The ground-state spin of Fe₈Mn₇ as a sawtooth chain of 7 triangles

Sites 1, 2, 5, 7, 9, 11, 14, 15 are Fe³⁺ (s = 5/2); sites 3, 4, 6, 8, 10, 12, 13 are Mn³⁺ (s = 2). H = Σ J Sᵢ·Sⱼ over 21 bonds (model values, cm⁻¹):
J = 30 on 3–5, 4–5, 5–6, 7–8, 8–9, 10–11, 11–12, 11–13
J = 20 on 1–3, 2–3, 5–7, 6–7, 7–9, 9–10, 9–11, 13–14, 13–15
J = 12 on 3–4, 12–13
J = 10 on 1–2, 14–15
Without diagonalizing, which total spin from 0 to 34 has the least energy E(S)? M is the total Sᶻ.

Bounds are rounded outwards (lower ones down, upper ones up). Differences and the percentage come from the printed bounds.

Lieb–Mattis fails on the loop 1–2–3–1, with its 3 antiferromagnetic bonds. A best collinear state turns 3, 4, 6, 7, 9, 10, 12, 13 down and frustrates 1–2, 3–4, 6–7, 7–9, 9–10, 12–13, 14–15, for an energy −2396 + 2×546 = −1304 and |M| = 0. A matrix-product state certifies E(0) ≤ −1681.7. Any sector with a lower bound above that is out.

Split H − 94M into solvable pieces, whose minima add up to a lower bound. S(A) sums the spins on the sites A, and a ⊗ b → c gives the sizes of two spins and of their sum. M′ is a piece's own M:
  14 S₃·S₅ is least at 2 ⊗ 5/2 → 1/2: 14×(−7) = −98; likewise S₁₁·S₁₃
  6 S₇·S₈ − 13M′ is least at 5/2 ⊗ 2 → 3/2: 6×(−5.5) − 13×(3/2) = −52.5; likewise S₈·S₉
  10 S₃·S(1,2) − 40M′ is least at 2 ⊗ 5 → 3: 10×(−12) − 40×3 = −240; likewise S₁₃·S(14,15)
  14 S₅·S(4,6) − 53M′ is least at 5/2 ⊗ 4 → 7/2: 14×(−6.5) − 53×(7/2) = −276.5; likewise S₁₁·S(10,12)
  4 S₅·S(3,4,7) is least at 5/2 ⊗ 13/2 → 4: 4×(−18.75) = −75; likewise S₁₁·S(9,12,13)
  4 S₇·S(6,8) − 14M′ is least at 5/2 ⊗ 4 → 5/2: 4×(−10) − 14×(5/2) = −75; likewise S₉·S(8,10)
  5 S(1,2,3)² − 40M′ is least at spin 3: 5×12 − 40×3 = −60; likewise S(13,14,15)²
  6 S(3,4,5)² − 14M′ is least at spin 1/2: 6×0.75 − 14×(1/2) = −2.5; likewise S(11,12,13)²
  8 S(5,6,7)² − 27M′ is least at spin 1: 8×2 − 27×1 = −11; likewise S(9,10,11)²
  10 S(7,8,9)² − 40M′ is least at spin 1: 10×2 − 40×1 = −20
Bonds in several pieces get their full J: 2×10 = 20 on 1–3; 14 + 12 + 4 = 30 on 3–5, 4–5; 16 + 14 = 30 on 5–6; 16 + 4 = 20 on 5–7, 6–7; 20 + 6 + 4 = 30 on 7–8 (and bonds equivalent by symmetry). The pieces' fields total 2×40 = 80 on 1, 2, 14, 15; 2×40 + 14 = 94 on 3, 13; 53 + 14 = 67 on 4, 12; 53 + 27 + 14 = 94 on 5, 6, 10, 11; 40 + 27 + 14 + 13 = 94 on 7, 9; 40 + 2×14 + 2×13 = 94 on 8. The field missing on single spins costs at most 4×14×(5/2) + 2×27×2 = 248. Subtract the squares' s(s+1) terms, 1095. The sum is −2×98 − 2×52.5 − 2×240 − 2×276.5 − 2×75 − 2×75 − 2×60 − 2×2.5 − 2×11 − 20 − 248 − 1095 = −3144, so at M = S, E(S) ≥ −3144 + 94S. That reaches −1681.7 at S ≈ 15.56, and excludes S ≥ 16.

A moment bound minimizes ⟨H⟩ requiring only ⟨O†O⟩ ≥ 0 for spin polynomials O of a given degree (at degree 3, scalars and vectors on connected sites), and that S² acts as S(S+1) in the moments used. Optimality adds two facts about a sector's lowest state: ⟨[H, Sᵢ·Sⱼ×Sₖ]⟩ = 0, and ⟨[O, [H, O]]⟩ ≥ 0 for O = Σ c Sᵢ·Sⱼ. Certified bounds on E(S) (costs are for S = 0), with a dash where one wasn't run:
S | multiplets | degree 1 (43 moments, <0.1 s) ≥ | degree 2 (1771, 6 s) ≥ | + optimality (1771, 7 s) ≥ | + degree 3 (4612, 35 s) ≥ | trial ≤
0 | 1.1×10⁸ | −2008.4 | −1702.7 | −1699.3 | −1689.9 | −1681.7
1 | 3.2×10⁸ | −2009.7 | −1702.0 | −1698.5 | −1688.8 | −1681.2
2 | 5.0×10⁸ | −2008.4 | −1699.6 | −1696.0 | −1685.8 | −1676.3
3 | 6.5×10⁸ | −2005.5 | −1695.5 | −1691.9 | −1680.9 | –
4 | 7.6×10⁸ | −2000.8 | −1689.6 | −1685.8 | −1674.0 | –
5 | 8.2×10⁸ | −1994.3 | −1681.9 | −1677.9 | – | –
6 | 8.3×10⁸ | −1985.9 | −1672.2 | – | – | –
7 | 8.0×10⁸ | −1975.6 | −1660.3 | – | – | –
8 | 7.4×10⁸ | −1963.2 | −1646.0 | – | – | –
9 | 6.6×10⁸ | −1948.6 | −1629.0 | – | – | –
10 | 5.6×10⁸ | −1931.7 | −1608.4 | – | – | –
11 | 4.6×10⁸ | −1912.0 | −1581.6 | – | – | –
12 | 3.7×10⁸ | −1888.4 | −1546.8 | – | – | –
13 | 2.8×10⁸ | −1859.4 | −1502.8 | – | – | –
14 | 2.1×10⁸ | −1823.8 | −1449.0 | – | – | –
15 | 1.5×10⁸ | −1780.3 | −1384.5 | – | – | –
The spins not listed are already excluded.

Degree 1 removes none; degree 2 removes S = 6 to 15; optimality removes S = 5; degree 3 removes S = 3 and 4. E(0) is enclosed to 8.2 cm⁻¹ (0.49% of 1681.7). The bounds don't decide among S = 0, 1 and 2. The trial energy for S = 1 is 0.5 cm⁻¹ above that for 0, and E(1) is enclosed to 7.6.

Uncertified, symmetrized ⟨Sᵢ·Sⱼ⟩ at S = 0 in the last relaxation (trial state in brackets), for one bond of each symmetry class: −0.88 (1.25) on 1–2, −4.26 (−4.77) on 1–3, 3.84 (3.87) on 3–4, −5.28 (−5.26) on 3–5, −6.07 (−6.07) on 4–5, −4.51 (−4.57) on 5–6, −2.79 (−2.89) on 5–7, −1.92 (−1.67) on 6–7, −4.06 (−4.06) on 7–8, −2.01 (−1.91) on 7–9.